Ground state of 5 logarithmic charges on the interval (−1, 1) beside 3 fixed charges

5 classical unit charges move on the interval (−1, 1), with the pair energy −ln|x − x′|. Each also has the energy U(x) = −(1/2) ln|x + 1| − 2 ln|x| − 5 ln|x − 1|, from a charge 1/2 fixed at −1, a charge 2 fixed at 0 and a charge 5 fixed at 1. Find the lowest energy E₀, and how many charges lie on each side of 0.

Bounds, including the cost of any other n, are rounded outwards (lower ones down, upper ones up). Gaps come from the printed bounds.

With the order fixed, and the number n of charges left of 0, every term is convex, so the energy lies above its tangent plane and a stationary point is that sector's minimum. Following Stieltjes, let y = Π(x − x_i). The force on x_i from the other mobile charges is y″/(2y′), and must equal U′ = −(1/2)/(x + 1) − 2/x − 5/(x − 1). So (x³ − x)y″ + (15x² + 9x − 4)y′ vanishes at all 5 zeros of y, and is a multiple of y. The leading power fixes the factor as 95x + λ, with λ still free.

Moving 95xy to the left leaves a tridiagonal eigenvalue problem for λ:
1 ↦ −95x
x ↦ −80x² + 9x − 4
x² ↦ −63x³ + 18x² − 10x
x³ ↦ −44x⁴ + 27x³ − 18x²
x⁴ ↦ −23x⁵ + 36x⁴ − 28x³
x⁵ ↦ 45x⁵ − 40x⁴
The leading minors of λ minus this matrix, by the three-term recursion, are
λ
λ² − 9λ − 380
λ³ − 27λ² − 1018λ + 6840
λ⁴ − 54λ³ − 1423λ² + 44532λ + 246240
λ⁵ − 90λ⁴ − 711λ³ + 129024λ² − 102736λ − 17291520
λ⁶ − 135λ⁵ + 2419λ⁴ + 210699λ³ − 4599656λ² − 53637840λ + 551577600

The last has 6 real roots. Each gives a y with a different n, as isolating its zeros in interval arithmetic shows, so every sector is covered. Σx and E use the unrounded zeros.
λ | Σx | zeros | n | E, at least
−34.521 | −3.457 | −0.979, −0.892, −0.742, −0.54, −0.304 | 5 | 8.3495
−13.971 | −2.564 | −0.976, −0.873, −0.693, −0.444, 0.421 | 4 | 7.295013
7.313 | −1.639 | −0.97, −0.843, −0.611, 0.266, 0.52 | 3 | 9.4564
30.981 | −0.61 | −0.96, −0.784, 0.177, 0.37, 0.588 | 2 | 14.9709
57.675 | 0.551 | −0.936, 0.124, 0.273, 0.449, 0.641 | 1 | 24.2575
87.524 | 1.849 | 0.092, 0.208, 0.351, 0.513, 0.684 | 0 | 37.9669
Each sector attains its E, so 7.295013 ≤ E₀ ≤ 7.295014, with n = 4. Any other n costs at least 1.0 more. For n = 4, y ≈ x⁵ + 2.564x⁴ + 2.003x³ + 0.1630x² − 0.3855x − 0.1104.

Cluster bounds, for comparison. Averaging over all subsets of m charges, E is 20/(m(m − 1)) times the mean energy of a subset in the weaker field tU, with t = (m − 1)/4. The same equation gives a subset's minimum. The last column is the gap per pair, relative to the unit coupling.
m | t | best positions | minimum | factor | lower bound | gap
2 | 1/4 | −0.959, −0.42 | 0.26121 | 10 | 2.612 | 47%
3 | 1/2 | −0.96, −0.653, 0.413 | 1.52718 | 10/3 | 5.090 | 22%
4 | 3/4 | −0.97, −0.809, −0.518, 0.419 | 3.82479 | 5/3 | 6.374 | 9.2%